Sums of squares for a spin-½ chain with XIZ, YYX and ZXX terms

Each site n ∈ ℤ has a spin ½, with Pauli matrices Xₙ, Yₙ, Zₙ, and

H = Σₙ [XₙZₙ₊₂ + 1.5 YₙYₙ₊₁Xₙ₊₂ − ZₙXₙ₊₁Xₙ₊₂].

Bound the ground-state energy per site, e, by writing H as a constant plus squares.

Bounds are rounded outwards (lower ones down, upper ones up), but values after ≈ are rounded to the nearest. Gaps come from the printed numbers.

Term by term, e ≥ −3.5. Anticommuting terms do better, with a term shared among its translates where that helps: (X₁Z₃ + 0.75Y₂Y₃X₄ + 0.75Y₃Y₄X₅)² = 2.125 and (−(1/3)Z₁X₂X₃ − (1/3)Z₂X₃X₄ − (1/3)Z₃X₄X₅)² = 1/3, so e ≥ −√2.125 − √(1/3) ≥ −2.036.

A square A†A has a nonnegative mean, and a Pauli string's lies in [−1, 1]. Write ≃ for equality once summed over translates.
A = 2 − X₂X₃ + Y₁Y₂X₃ − Z₂X₃X₄ − Z₃X₄X₅ has A†A = 8 − 4X₂X₃ + 4Y₁Y₂X₃ − 4Z₂X₃X₄ − 4Z₃X₄X₅ ≃ 8 − 4X₁X₂ + 4Y₁Y₂X₃ − 8Z₁X₂X₃.
B = 6 + X₂X₃ + 4X₂Z₄ + 3Y₁Y₂X₃ + 2Y₃Y₄X₅ − 2Z₃X₄X₅ has B†B = 70 + 12X₂X₃ + 48X₂Z₄ + 36Y₁Y₂X₃ + 24Y₃Y₄X₅ − 24Z₃X₄X₅ ≃ 70 + 12X₁X₂ + 48X₁Z₃ + 60Y₁Y₂X₃ − 24Z₁X₂X₃.
The summand of H is then ≃ (1/16) A†A + (1/48) B†B − 47/24, so e ≥ −47/24 ≈ −1.9583.

Matrix-product states of bond dimension χ give e ≤ −1.290 (χ = 2), −1.439 (χ = 4), −1.488 (χ = 8), −1.496 (χ = 16) and −1.497 (χ = 32). From its unrounded means, the best has ⟨A†A⟩ = 2.43 and ⟨B†B⟩ = 14.8. With their weights these contribute 0.152 + 0.308 = 0.460, which up to rounding is its excess over −47/24. The best product state found has −0.876, which puts the correlation energy at about 0.621. Gaps to −1.497 below are fractions of that.

A semidefinite program finds the best squares built from all strings, of limited length, in a window of sites, with leftover terms of H bounded by their size:

most factors | most sites spanned | window | strings | e ≥ | gap | time
1 | 1 | 4 | 13 | −3.5 | 323% | 0.01 s
1 | 1 | 12 | 37 | −3.5 | 323% | 0.02 s
2 | 2 | 4 | 40 | −2.287 | 127% | 0.02 s
2 | 2 | 10 | 112 | −2.125 | 101% | 0.3 s
2 | 3 | 6 | 100 | −1.850 | 57% | 0.2 s
3 | 3 | 4 | 112 | −1.927 | 69% | 0.1 s
3 | 3 | 6 | 208 | −1.681 | 30% | 2 s
2 | 3 | 10 | 184 | −1.819 | 52% | 2 s

So −1.681 ≤ e ≤ −1.497. The lower bound comes from the row (3, 3, 6), by a separate certificate that is not printed. The row (2, 3, 6) falls from −1.850 to −1.970 when the squares may not use Yₙ anywhere, −1.948 without YₙXₙ₊₁, −1.928 without ZₙXₙ₊₁, −1.926 without XₙXₙ₊₂, −1.915 without Xₙ, −1.902 without YₙXₙ₊₂, −1.889 without ZₙZₙ₊₂ and −1.880 without ZₙXₙ₊₂. Other strings, which it uses no more than these, were not tested.

uncertified mean | best row's optimum | trial state
XₙZₙ₊₂ | −0.520 | −0.455
YₙYₙ₊₁Xₙ₊₂ | −0.473 | −0.419
ZₙXₙ₊₁Xₙ₊₂ | 0.451 | 0.415
XₙXₙ₊₁ | 0.123 | 0.145